Three-index inequalities that P, Q and G leave violated

Example 1: hydrogen selenide with its Se–H2 and Se–H3 bonds stretched to 1.90 Å, in 6-31G*

Hydrogen selenide (H₂Se, SMILES [SeH2]), with its Se–H2 and Se–H3 bonds stretched from 1.44 to 1.90 Å. Its nuclei are fixed at these points, in Å:
Se 0 0 −0.074
H2 0 −1.359 1.254
H3 0 1.359 1.254
We keep 8 electrons in 22 localized RHF/6-31G* orbitals, and freeze 28 core electrons. Filled in Hartree–Fock: 1 = s(Se), 2 = px(Se), 3 = σ(Se–H2), 4 = σ(Se–H3). Empty: 5 = σ*(Se–H2), 6 = σ*(Se–H3). Outer (empty, and beyond the valence shells): 7–20 = s, px, py, pz, dxy, dyz, dz², dxz, dx²−y², dxy′, dyz′, dz²′, dxz′, dx²−y²′ on Se; 21 = s on H2; 22 = s on H3.

H is the Hamiltonian in these orbitals, defined by its integrals rounded to doubles, and E₀ is its lowest singlet energy, in this finite basis and not the continuum. Energies are in millihartree, measured from the Hartree–Fock energy, rounded to −2400.59570 hartree. Hartree–Fock means the solution that our iterations reach, which need not be the lowest. Bounds are proved, rounding errors included, and other numbers are only computed. The bounds are rounded outwards, and the windows between them come from the printed numbers. A solve can stop short of its optimum, usually by under 0.1 millihartree, so two solves of the same program can differ slightly.

A lower bound L comes from a semidefinite program that writes H − L as a sum of squares, plus terms that vanish at this electron number and spin. The P, Q and G conditions supply the squares O†O in which O is a sum of terms a_p a_q (P), of terms a†_p a†_q (Q), or of terms a†_p a_q and a constant (G). The T2′ condition supplies (C + u)†(C + u) + (C + v)(C + v)†, whose three-body parts cancel. Here C is a sum of cubic terms a†_p a_q a_r, and u and v are sums of single annihilators. The T1 condition supplies C†C + CC† with C a sum of terms a_p a_q a_r. For a singlet, T1 and T2′ each split by the spin of C, into a doublet and a quartet part. The quartet part of T2′ has no u or v, so it is plain T2. The dual program minimizes the energy over one- and two-electron density matrices that give the vanishing terms a zero mean and no allowed square a negative one. No real state need have these relaxed density matrices. A square's mean is a quadratic form in its coefficients, so each condition says that this form's matrix has no negative eigenvalue. To write it, we normal-order the terms with respect to Hartree–Fock, and count distinct products of spin-orbital operators as orthonormal.

An upper bound comes from a trial state, for which we try two or more choices of orbitals and starting point, suggested by a rough solve with the whole T2′ doublet, and keep the most promising. Apart from the bound, we compute the state's second-order perturbation correction, from a random sample of its terms if there are too many to sum.

A selected-CI trial state of about 1.5 million determinants in natural orbitals gives E₀ ≤ −161.8, and second-order perturbation theory would lower its energy by less than 0.01. P, Q and G give E₀ ≥ −200.6, so the window between the bounds is 38.8 wide.

We show by hand that no state has the relaxed density matrices of P, Q and G. Any C that is cubic in creators and annihilators has {C†, C} = C†C + CC† ≥ 0, and this anticommutator is at most a two-electron operator. To find short C that violate it, we take the terms that weigh most in the lowest eigenvectors of the T1 and T2 matrices, up to 900 for each spin and symmetry, and run a beam search over sums of up to four of them. Here are a few, picked for both violation and variety, with their coefficients rounded to integers. Spin orbitals are written as an orbital's number and a spin, n is a†a, and means are in thousandths. Everything is real, so ⟨{B†, A}⟩ = ⟨{A†, B}⟩.

Inequality 1 is of type T1, on 3 = σ(Se–H2), 4 = σ(Se–H3), 5 = σ*(Se–H2), 6 = σ*(Se–H3) and 12 = outer dyz(Se).
Let A = a12↑ a5↑ a3↑ and B = a12↑ a6↑ a4↑.
{A†, A} = 1 − n3↑ − n5↑ − n12↑ + n3↑ n5↑ + n3↑ n12↑ + n5↑ n12↑
{B†, B} = 1 − n4↑ − n6↑ − n12↑ + n4↑ n6↑ + n4↑ n12↑ + n6↑ n12↑
{A†, B} = a†3↑ a†5↑ a6↑ a4↑
operator | trial state | relaxed
n3↑ | 948.34 | 941.71
n5↑ | 51.48 | 64.19
n12↑ | 4.49 | 6.05
n3↑ n5↑ | 8.29 | 10.95
n3↑ n12↑ | 2.59 | 2.34
n5↑ n12↑ | 0.31 | 1.13
a†3↑ a†5↑ a6↑ a4↑ | −0.60 | −3.06
n4↑ | 948.34 | 941.71
n6↑ | 51.48 | 64.19
n4↑ n6↑ | 8.29 | 10.95
n4↑ n12↑ | 2.59 | 2.34
n6↑ n12↑ | 0.31 | 1.14
At the relaxed density matrices:
⟨{A†, A}⟩ = 1000 − 941.71 − 64.19 − 6.05 + 10.95 + 2.34 + 1.13 = 2.47
⟨{B†, B}⟩ = 1000 − 941.71 − 64.19 − 6.05 + 10.95 + 2.34 + 1.14 = 2.48
⟨{A†, B}⟩ = −3.06
Take C = A + B. Then ⟨{C†, C}⟩ = 2.47 + 2.48 − 2·3.06 = −1.17.
That is negative, where the trial state gives 12.56. Imposing T1 on these triples of orbitals, with every choice of spins, raises the lower bound by less than 0.01.

Inequality 2 is of type T2, on 1 = s(Se), 2 = px(Se), 3 = σ(Se–H2) and 4 = σ(Se–H3).
Let A = a†1↓ a2↑ a1↑, B = a†4↓ a2↑ a1↑ and D = a†3↓ a2↑ a1↑.
{A†, A} = n1↓ + n1↑ n2↑ − n1↑ n1↓ − n1↓ n2↑
{B†, B} = n4↓ + n1↑ n2↑ − n1↑ n4↓ − n2↑ n4↓
{D†, D} = n3↓ + n1↑ n2↑ − n1↑ n3↓ − n2↑ n3↓
{A†, B} = a†4↓ a1↓ − n1↑ a†4↓ a1↓ − n2↑ a†4↓ a1↓
{A†, D} = a†3↓ a1↓ − n1↑ a†3↓ a1↓ − n2↑ a†3↓ a1↓
{B†, D} = a†3↓ a4↓ − n1↑ a†3↓ a4↓ − n2↑ a†3↓ a4↓
operator | trial state | relaxed
n1↓ | 977.47 | 971.68
n1↑ n2↑ | 957.59 | 932.58
n1↑ n1↓ | 962.70 | 962.94
n1↓ n2↑ | 960.47 | 939.54
a†4↓ a1↓ | 11.30 | 11.16
n1↑ a†4↓ a1↓ | 8.66 | 8.26
n2↑ a†4↓ a1↓ | 10.97 | 12.29
a†3↓ a1↓ | 11.30 | 11.16
n1↑ a†3↓ a1↓ | 8.66 | 8.26
n2↑ a†3↓ a1↓ | 10.97 | 12.29
n4↓ | 948.34 | 941.71
n1↑ n4↓ | 930.78 | 927.68
n2↑ n4↓ | 930.07 | 907.11
a†3↓ a4↓ | 3.89 | 3.50
n1↑ a†3↓ a4↓ | 3.33 | 2.24
n2↑ a†3↓ a4↓ | 3.79 | 1.91
n3↓ | 948.34 | 941.71
n1↑ n3↓ | 930.78 | 927.68
n2↑ n3↓ | 930.07 | 907.11
At the relaxed density matrices:
⟨{A†, A}⟩ = 971.68 + 932.58 − 962.94 − 939.54 = 1.78
⟨{B†, B}⟩ = 941.71 + 932.58 − 927.68 − 907.11 = 39.50
⟨{D†, D}⟩ = 941.71 + 932.58 − 927.68 − 907.11 = 39.50
⟨{A†, B}⟩ = 11.16 − 8.26 − 12.29 = −9.39
⟨{A†, D}⟩ = 11.16 − 8.26 − 12.29 = −9.39
⟨{B†, D}⟩ = 3.50 − 2.24 − 1.91 = −0.65
Take C = 4A + B + D. Then ⟨{C†, C}⟩ = 16·1.78 + 39.50 + 39.50 − 8·9.39 − 8·9.39 − 2·0.65 = −44.06.
That is negative, where the trial state gives 140.66. Imposing T2′ on these triples of orbitals, with every choice of spins and any u and v, raises the lower bound by 0.10.

Inequality 3 is of type T2, on 3 = σ(Se–H2), 4 = σ(Se–H3), 5 = σ*(Se–H2) and 6 = σ*(Se–H3).
Let A = a†3↑ a6↑ a4↑, B = a†3↓ a4↓ a6↑ and D = a†5↓ a6↓ a6↑.
{A†, A} = n3↑ − n3↑ n4↑ − n3↑ n6↑ + n4↑ n6↑
{B†, B} = n3↓ − n3↓ n6↑ + n4↓ n6↑ − n3↓ n4↓
{D†, D} = n5↓ − n5↓ n6↑ + n6↑ n6↓ − n5↓ n6↓
{A†, B} = −a†4↑ a†3↓ a4↓ a3↑
{A†, D} = −a†4↑ a†5↓ a6↓ a3↑
{B†, D} = a†4↓ a†5↓ a6↓ a3↓
operator | trial state | relaxed
n3↑ | 948.34 | 941.71
n3↑ n4↑ | 900.05 | 894.73
n3↑ n6↑ | 47.66 | 55.71
n4↑ n6↑ | 8.29 | 10.95
a†4↑ a†3↓ a4↓ a3↑ | 1.23 | −0.68
a†4↑ a†5↓ a6↓ a3↑ | −7.47 | −15.54
n3↓ | 948.34 | 941.71
n3↓ n6↑ | 47.59 | 54.57
n4↓ n6↑ | 9.45 | 10.95
n3↓ n4↓ | 900.05 | 894.73
a†4↓ a†5↓ a6↓ a3↓ | −9.18 | −14.61
n5↓ | 51.48 | 64.19
n5↓ n6↑ | 3.64 | 9.41
n6↑ n6↓ | 43.88 | 54.97
n5↓ n6↓ | 2.63 | 9.18
At the relaxed density matrices:
⟨{A†, A}⟩ = 941.71 − 894.73 − 55.71 + 10.95 = 2.22
⟨{B†, B}⟩ = 941.71 − 54.57 + 10.95 − 894.73 = 3.36
⟨{D†, D}⟩ = 64.19 − 9.41 + 54.97 − 9.18 = 100.57
⟨{A†, B}⟩ = 0.68
⟨{A†, D}⟩ = 15.54
⟨{B†, D}⟩ = −14.61
Take C = 4A − 3B − D. Then ⟨{C†, C}⟩ = 16·2.22 + 9·3.36 + 100.57 − 24·0.68 − 8·15.54 − 6·14.61 = −61.97.
That is negative, where the trial state gives 237.84. Imposing T2′ on these triples of orbitals, with every choice of spins and any u and v, raises the lower bound by 0.04.

Inequality 4 is of type T1, on 1 = s(Se), 2 = px(Se), 3 = σ(Se–H2), 4 = σ(Se–H3), 5 = σ*(Se–H2) and 6 = σ*(Se–H3).
Let A = a5↑ a3↑ a2↑, B = a6↑ a4↑ a2↑, D = a6↑ a2↑ a1↑ and F = a5↑ a2↑ a1↑.
{A†, A} = 1 − n2↑ − n3↑ − n5↑ + n2↑ n3↑ + n2↑ n5↑ + n3↑ n5↑
{B†, B} = 1 − n2↑ − n4↑ − n6↑ + n2↑ n4↑ + n2↑ n6↑ + n4↑ n6↑
{D†, D} = 1 − n1↑ − n2↑ − n6↑ + n1↑ n2↑ + n1↑ n6↑ + n2↑ n6↑
{F†, F} = 1 − n1↑ − n2↑ − n5↑ + n1↑ n2↑ + n1↑ n5↑ + n2↑ n5↑
{A†, B} = a†3↑ a†5↑ a6↑ a4↑
{A†, D} = −a†3↑ a†5↑ a6↑ a1↑
{A†, F} = a†3↑ a1↑ − n2↑ a†3↑ a1↑ − n5↑ a†3↑ a1↑
{B†, D} = a†4↑ a1↑ − n2↑ a†4↑ a1↑ − n6↑ a†4↑ a1↑
{B†, F} = −a†4↑ a†6↑ a5↑ a1↑
{D†, F} = −a†6↑ a5↑ + n1↑ a†6↑ a5↑ + n2↑ a†6↑ a5↑
operator | trial state | relaxed
n2↑ | 978.6 | 953.3
n3↑ | 948.3 | 941.7
n5↑ | 51.5 | 64.2
n2↑ n3↑ | 929.3 | 902.9
n2↑ n5↑ | 48.7 | 49.0
n3↑ n5↑ | 8.3 | 11.0
a†3↑ a†5↑ a6↑ a4↑ | −0.6 | −3.1
a†3↑ a†5↑ a6↑ a1↑ | −0.4 | −0.3
a†3↑ a1↑ | 11.3 | 11.2
n2↑ a†3↑ a1↑ | 10.7 | 12.0
n5↑ a†3↑ a1↑ | 10.2 | 11.6
n4↑ | 948.3 | 941.7
n6↑ | 51.5 | 64.2
n2↑ n4↑ | 929.3 | 902.9
n2↑ n6↑ | 48.7 | 49.0
n4↑ n6↑ | 8.3 | 11.0
a†4↑ a1↑ | 11.3 | 11.2
n2↑ a†4↑ a1↑ | 10.7 | 12.0
n6↑ a†4↑ a1↑ | 10.2 | 11.6
a†4↑ a†6↑ a5↑ a1↑ | −0.4 | −0.3
n1↑ | 977.5 | 971.7
n1↑ n2↑ | 957.6 | 932.6
n1↑ n6↑ | 44.0 | 51.3
a†6↑ a5↑ | −1.8 | −2.4
n1↑ a†6↑ a5↑ | −0.7 | −0.5
n2↑ a†6↑ a5↑ | −2.2 | −3.4
n1↑ n5↑ | 44.0 | 51.3
At the relaxed density matrices:
⟨{A†, A}⟩ = 1000 − 953.3 − 941.7 − 64.2 + 902.9 + 49.0 + 11.0 = 3.7
⟨{B†, B}⟩ = 1000 − 953.3 − 941.7 − 64.2 + 902.9 + 49.0 + 11.0 = 3.7
⟨{D†, D}⟩ = 1000 − 971.7 − 953.3 − 64.2 + 932.6 + 51.3 + 49.0 = 43.7
⟨{F†, F}⟩ = 1000 − 971.7 − 953.3 − 64.2 + 932.6 + 51.3 + 49.0 = 43.7
⟨{A†, B}⟩ = −3.1
⟨{A†, D}⟩ = 0.3
⟨{A†, F}⟩ = 11.2 − 12.0 − 11.6 = −12.4
⟨{B†, D}⟩ = 11.2 − 12.0 − 11.6 = −12.4
⟨{B†, F}⟩ = 0.3
⟨{D†, F}⟩ = 2.4 − 0.5 − 3.4 = −1.5
Take C = 3A + 3B + D + F. Then ⟨{C†, C}⟩ = 9·3.7 + 9·3.7 + 43.7 + 43.7 − 18·3.1 + 6·0.3 − 6·12.4 − 6·12.4 + 6·0.3 − 2·1.5 = −50.0.
That is negative, where the trial state gives 104.2. Imposing T1 on these triples of orbitals, with every choice of spins, raises the lower bound by 0.06.

Now we try longer operators. For each condition below we find the lowest eigenvector of its whole matrix at the relaxed density matrices of P, Q and G. We rank its cubic terms by their squared coefficient times their diagonal element's height above that eigenvalue. We take the highest, with every choice of spins on the same orbitals, and impose the condition on those alone, with any u and v for T2′. The eigenvalues are those of that smaller matrix, in thousandths. A negative eigenvalue is a violation, and any above −0.05 is shown as 0.

T1 doublet:
cubic terms | lowest eigenvalue | fifth | E₀ ≥ | gain
12 | −6.3 | 0 | −200.5 | 0.1
38 | −7.7 | 0 | −200.5 | 0.1
129 | −10.2 | −1.5 | −200.1 | 0.5
404 | −11.2 | −4.0 | −199.0 | 1.6
3542 (all) | −11.3 | −8.4 | −193.4 | 7.2

T1 quartet:
cubic terms | lowest eigenvalue | fifth | E₀ ≥ | gain
10 | −5.8 | 0 | −200.0 | 0.6
30 | −6.8 | 0 | −199.7 | 0.9
100 | −7.2 | 0 | −199.5 | 1.1
300 | −7.3 | −0.3 | −199.4 | 1.2
1540 (all) | −7.3 | −1.9 | −199.2 | 1.4

T2′ doublet:
cubic terms | lowest eigenvalue | fifth | E₀ ≥ | gain
19 | 0 | 0 | −200.6 | 0.0
48 | −12.9 | 0 | −198.1 | 2.5
170 | −24.5 | −2.5 | −193.7 | 6.9
468 | −29.6 | −9.2 | −186.5 | 14.1
1389 | −31.5 | −13.9 | −175.7 | 24.9
10648 (all) | −31.7 | −18.9 | −163.2 | 37.4

Example 2: hydrogen selenide with its Se–H2 and Se–H3 bonds stretched to 3.20 Å, in cc-pVDZ

The definitions and methods carry over from above, with every symbol now referring to this example.

Hydrogen selenide (H₂Se, SMILES [SeH2]), with its Se–H2 and Se–H3 bonds stretched from 1.44 to 3.20 Å. Its nuclei are fixed at these points, in Å:
Se 0 0 −0.124
H2 0 −2.289 2.112
H3 0 2.289 2.112
We keep 8 electrons in 23 localized RHF/cc-pVDZ orbitals, and freeze 28 core electrons. Filled in Hartree–Fock: 1 = s(Se), 2 = px(Se), 3 = σ(Se–H2), 4 = σ(Se–H3). Empty: 5 = σ*(Se–H2), 6 = σ*(Se–H3). Outer (empty, and beyond the valence shells): 7–15 = s, px, py, pz, dxy, dyz, dz², dxz, dx²−y² on Se; 16–19 = s, px, py, pz on H2; 20–23 = s, px, py, pz on H3.

Energies are in millihartree, measured from the Hartree–Fock energy, rounded to −2400.55179 hartree.

A selected-CI trial state of about 1 million determinants in natural orbitals gives E₀ ≤ −337.9, and second-order perturbation theory would lower its energy by less than 0.01. P, Q and G give E₀ ≥ −389.5, so the window between the bounds is 51.6 wide.

Inequality 1 is of type T2, on 1 = s(Se) and 2 = px(Se).
Let C = a†1↓ a2↑ a1↑.
{C†, C} = n1↓ + n1↑ n2↑ − n1↑ n1↓ − n1↓ n2↑
operator | trial state | relaxed
n1↓ | 978.9 | 972.8
n1↑ n2↑ | 960.7 | 701.4
n1↑ n1↓ | 962.1 | 968.1
n1↓ n2↑ | 964.1 | 708.5
At the relaxed density matrices:
⟨{C†, C}⟩ = 972.8 + 701.4 − 968.1 − 708.5 = −2.4
That is negative, where the trial state gives 13.4. Imposing T2′ on this triple of orbitals, with every choice of spins and any u and v, raises the lower bound by 0.04.

Inequality 2 is of type T1, on 2 = px(Se), 3 = σ(Se–H2), 4 = σ(Se–H3), 5 = σ*(Se–H2) and 6 = σ*(Se–H3).
Let A = a6↑ a4↑ a2↑ and B = a5↑ a3↑ a2↑.
{A†, A} = 1 − n2↑ − n4↑ − n6↑ + n2↑ n4↑ + n2↑ n6↑ + n4↑ n6↑
{B†, B} = 1 − n2↑ − n3↑ − n5↑ + n2↑ n3↑ + n2↑ n5↑ + n3↑ n5↑
{A†, B} = a†4↑ a†6↑ a5↑ a3↑
operator | trial state | relaxed
n2↑ | 980.6 | 718.7
n4↑ | 625.7 | 686.1
n6↑ | 367.1 | 428.0
n2↑ n4↑ | 614.0 | 458.9
n2↑ n6↑ | 359.8 | 249.9
n4↑ n6↑ | 55.5 | 123.2
a†4↑ a†6↑ a5↑ a3↑ | −0.3 | 1.7
n3↑ | 625.7 | 686.1
n5↑ | 367.1 | 428.0
n2↑ n3↑ | 614.0 | 458.9
n2↑ n5↑ | 359.8 | 249.9
n3↑ n5↑ | 55.5 | 123.2
At the relaxed density matrices:
⟨{A†, A}⟩ = 1000 − 718.7 − 686.1 − 428.0 + 458.9 + 249.9 + 123.2 = −0.8
⟨{B†, B}⟩ = 1000 − 718.7 − 686.1 − 428.0 + 458.9 + 249.9 + 123.2 = −0.8
⟨{A†, B}⟩ = 1.7
Take C = A − B. Then ⟨{C†, C}⟩ = −0.8 − 0.8 − 2·1.7 = −5.0.
That is negative, where the trial state gives 112.4. Imposing T1 on these triples of orbitals, with every choice of spins, raises the lower bound by less than 0.01.

Inequality 3 is of type T1, on 4 = σ(Se–H3) and 6 = σ*(Se–H3).
Let A = a6↑ a4↑ a6↓ and B = a6↑ a4↑ a4↓.
{A†, A} = 1 − n4↑ − n6↑ − n6↓ + n4↑ n6↑ + n4↑ n6↓ + n6↑ n6↓
{B†, B} = 1 − n4↑ − n6↑ − n4↓ + n4↑ n6↑ + n4↑ n4↓ + n4↓ n6↑
{A†, B} = −a†6↓ a4↓ + n4↑ a†6↓ a4↓ + n6↑ a†6↓ a4↓
operator | trial state | relaxed
n4↑ | 625.68 | 686.14
n6↑ | 367.06 | 428.04
n6↓ | 367.06 | 428.04
n4↑ n6↑ | 55.46 | 123.22
n4↑ n6↓ | 30.57 | 122.70
n6↑ n6↓ | 284.28 | 343.63
a†6↓ a4↓ | −5.46 | 51.86
n4↑ a†6↓ a4↓ | −6.16 | 46.86
n6↑ a†6↓ a4↓ | 7.96 | 65.00
n4↓ | 625.68 | 686.14
n4↑ n4↓ | 539.50 | 628.39
n4↓ n6↑ | 30.57 | 122.70
At the relaxed density matrices:
⟨{A†, A}⟩ = 1000 − 686.14 − 428.04 − 428.04 + 123.22 + 122.70 + 343.63 = 47.33
⟨{B†, B}⟩ = 1000 − 686.14 − 428.04 − 686.14 + 123.22 + 628.39 + 122.70 = 73.99
⟨{A†, B}⟩ = −51.86 + 46.86 + 65.00 = 60.00
Take C = 5A − 4B. Then ⟨{C†, C}⟩ = 25·47.33 + 16·73.99 − 40·60.00 = −32.91.
That is negative, where the trial state gives 86.11. Imposing T1 on these triples of orbitals, with every choice of spins, raises the lower bound by less than 0.01.

Inequality 4 is of type T1, on 3 = σ(Se–H2) and 5 = σ*(Se–H2).
Let A = a5↑ a3↑ a5↓ and B = a5↑ a3↑ a3↓.
{A†, A} = 1 − n3↑ − n5↑ − n5↓ + n3↑ n5↑ + n3↑ n5↓ + n5↑ n5↓
{B†, B} = 1 − n3↑ − n5↑ − n3↓ + n3↑ n5↑ + n3↑ n3↓ + n3↓ n5↑
{A†, B} = −a†5↓ a3↓ + n3↑ a†5↓ a3↓ + n5↑ a†5↓ a3↓
operator | trial state | relaxed
n3↑ | 625.69 | 686.14
n5↑ | 367.06 | 428.04
n5↓ | 367.06 | 428.04
n3↑ n5↑ | 55.46 | 123.23
n3↑ n5↓ | 30.57 | 122.71
n5↑ n5↓ | 284.28 | 343.62
a†5↓ a3↓ | −5.46 | 51.86
n3↑ a†5↓ a3↓ | −6.16 | 46.86
n5↑ a†5↓ a3↓ | 7.96 | 64.99
n3↓ | 625.69 | 686.14
n3↑ n3↓ | 539.51 | 628.39
n3↓ n5↑ | 30.57 | 122.71
At the relaxed density matrices:
⟨{A†, A}⟩ = 1000 − 686.14 − 428.04 − 428.04 + 123.23 + 122.71 + 343.62 = 47.34
⟨{B†, B}⟩ = 1000 − 686.14 − 428.04 − 686.14 + 123.23 + 628.39 + 122.71 = 74.01
⟨{A†, B}⟩ = −51.86 + 46.86 + 64.99 = 59.99
Take C = 5A − 4B. Then ⟨{C†, C}⟩ = 25·47.34 + 16·74.01 − 40·59.99 = −31.94.
That is negative, where the trial state gives 85.70. Imposing T1 on these triples of orbitals, with every choice of spins, raises the lower bound by less than 0.01.

Inequality 5 is of type T2, on 1 = s(Se), 4 = σ(Se–H3) and 6 = σ*(Se–H3).
Let A = a†1↓ a4↓ a4↑, B = a†1↓ a6↓ a4↑ and D = a†1↓ a6↓ a6↑.
{A†, A} = n1↓ − n1↓ n4↑ + n4↑ n4↓ − n1↓ n4↓
{B†, B} = n1↓ − n1↓ n4↑ + n4↑ n6↓ − n1↓ n6↓
{D†, D} = n1↓ − n1↓ n6↑ + n6↑ n6↓ − n1↓ n6↓
{A†, B} = n4↑ a†4↓ a6↓ − n1↓ a†4↓ a6↓
{A†, D} = a†4↑ a†4↓ a6↓ a6↑
{B†, D} = −n1↓ a†4↑ a6↑ + n6↓ a†4↑ a6↑
operator | trial state | relaxed
n1↓ | 978.90 | 972.85
n1↓ n4↑ | 614.78 | 676.07
n4↑ n4↓ | 539.50 | 628.39
n1↓ n4↓ | 610.83 | 675.25
n4↑ a†4↓ a6↓ | −6.16 | 46.86
n1↓ a†4↓ a6↓ | −4.06 | 49.23
a†4↑ a†4↓ a6↓ a6↑ | −386.36 | −347.76
n4↑ n6↓ | 30.57 | 122.70
n1↓ n6↓ | 355.71 | 414.86
n1↓ a†4↑ a6↑ | −7.81 | 53.16
n6↓ a†4↑ a6↑ | 7.96 | 65.00
n1↓ n6↑ | 359.23 | 414.36
n6↑ n6↓ | 284.28 | 343.63
At the relaxed density matrices:
⟨{A†, A}⟩ = 972.85 − 676.07 + 628.39 − 675.25 = 249.92
⟨{B†, B}⟩ = 972.85 − 676.07 + 122.70 − 414.86 = 4.62
⟨{D†, D}⟩ = 972.85 − 414.36 + 343.63 − 414.86 = 487.26
⟨{A†, B}⟩ = 46.86 − 49.23 = −2.37
⟨{A†, D}⟩ = −347.76
⟨{B†, D}⟩ = −53.16 + 65.00 = 11.84
Take C = 4A − 4B + 3D. Then ⟨{C†, C}⟩ = 16·249.92 + 16·4.62 + 9·487.26 + 32·2.37 − 24·347.76 − 24·11.84 = −96.58.
That is negative, where the trial state gives 658.56. Imposing T2′ on these triples of orbitals, with every choice of spins and any u and v, raises the lower bound by 0.18.

Inequality 6 is of type T2, on 1 = s(Se), 3 = σ(Se–H2) and 5 = σ*(Se–H2).
Let A = a†1↓ a3↓ a3↑, B = a†1↓ a5↓ a3↑, D = a†1↓ a5↓ a5↑ and F = a†1↓ a3↓ a5↑.
{A†, A} = n1↓ − n1↓ n3↑ + n3↑ n3↓ − n1↓ n3↓
{B†, B} = n1↓ − n1↓ n3↑ + n3↑ n5↓ − n1↓ n5↓
{D†, D} = n1↓ − n1↓ n5↑ + n5↑ n5↓ − n1↓ n5↓
{F†, F} = n1↓ − n1↓ n5↑ + n3↓ n5↑ − n1↓ n3↓
{A†, B} = n3↑ a†3↓ a5↓ − n1↓ a†3↓ a5↓
{A†, D} = a†3↑ a†3↓ a5↓ a5↑
{A†, F} = −n1↓ a†3↑ a5↑ + n3↓ a†3↑ a5↑
{B†, D} = −n1↓ a†3↑ a5↑ + n5↓ a†3↑ a5↑
{B†, F} = a†3↑ a†5↓ a3↓ a5↑
{D†, F} = n5↑ a†5↓ a3↓ − n1↓ a†5↓ a3↓
operator | trial state | relaxed
n1↓ | 978.90 | 972.85
n1↓ n3↑ | 614.78 | 676.08
n3↑ n3↓ | 539.51 | 628.39
n1↓ n3↓ | 610.83 | 675.25
n3↑ a†3↓ a5↓ | −6.16 | 46.86
n1↓ a†3↓ a5↓ | −4.06 | 49.23
a†3↑ a†3↓ a5↓ a5↑ | −386.36 | −347.75
n1↓ a†3↑ a5↑ | −7.81 | 53.15
n3↓ a†3↑ a5↑ | −6.16 | 46.86
n3↑ n5↓ | 30.57 | 122.71
n1↓ n5↓ | 355.71 | 414.86
n5↓ a†3↑ a5↑ | 7.96 | 64.99
a†3↑ a†5↓ a3↓ a5↑ | −24.88 | −0.52
n1↓ n5↑ | 359.22 | 414.36
n5↑ n5↓ | 284.28 | 343.62
n5↑ a†5↓ a3↓ | 7.96 | 64.99
n1↓ a†5↓ a3↓ | −4.06 | 49.23
n3↓ n5↑ | 30.57 | 122.71
At the relaxed density matrices:
⟨{A†, A}⟩ = 972.85 − 676.08 + 628.39 − 675.25 = 249.91
⟨{B†, B}⟩ = 972.85 − 676.08 + 122.71 − 414.86 = 4.62
⟨{D†, D}⟩ = 972.85 − 414.36 + 343.62 − 414.86 = 487.25
⟨{F†, F}⟩ = 972.85 − 414.36 + 122.71 − 675.25 = 5.95
⟨{A†, B}⟩ = 46.86 − 49.23 = −2.37
⟨{A†, D}⟩ = −347.75
⟨{A†, F}⟩ = −53.15 + 46.86 = −6.29
⟨{B†, D}⟩ = −53.15 + 64.99 = 11.84
⟨{B†, F}⟩ = −0.52
⟨{D†, F}⟩ = 64.99 − 49.23 = 15.76
Take C = 4A − 3B + 3D − 2F. Then ⟨{C†, C}⟩ = 16·249.91 + 9·4.62 + 9·487.25 + 4·5.95 + 24·2.37 − 24·347.75 + 16·6.29 − 18·11.84 − 12·0.52 − 12·15.76 = −147.77.
That is negative, where the trial state gives 152.25. Imposing T2′ on these triples of orbitals, with every choice of spins and any u and v, raises the lower bound by 0.18.

Now we try longer operators.

T1 doublet:
cubic terms | lowest eigenvalue | fifth | E₀ ≥ | gain
11 | −34.4 | 0 | −389.3 | 0.2
37 | −37.9 | 0 | −388.9 | 0.6
133 | −39.1 | −1.6 | −388.7 | 0.8
376 | −39.5 | −7.0 | −388.2 | 1.3
1136 | −39.5 | −9.9 | −386.6 | 2.9
4048 (all) | −39.5 | −12.3 | −384.8 | 4.7

T1 quartet:
cubic terms | lowest eigenvalue | fifth | E₀ ≥ | gain
10 | −3.9 | 0 | −389.5 | 0.0
30 | −5.2 | 0 | −389.4 | 0.1
100 | −6.2 | 0 | −389.4 | 0.1
300 | −6.3 | 0 | −389.4 | 0.1
1771 (all) | −6.3 | −2.8 | −389.4 | 0.1

T2′ doublet:
cubic terms | lowest eigenvalue | fifth | E₀ ≥ | gain
12 | −30.6 | 0 | −389.4 | 0.1
36 | −82.6 | −4.1 | −388.8 | 0.7
132 | −90.9 | −26.1 | −388.2 | 1.3
412 | −93.0 | −33.7 | −380.8 | 8.7
1306 | −93.8 | −47.1 | −358.7 | 30.8
3513 | −93.8 | −48.4 | −351.2 | 38.3
12167 (all) | −93.8 | −48.5 | −341.6 | 47.9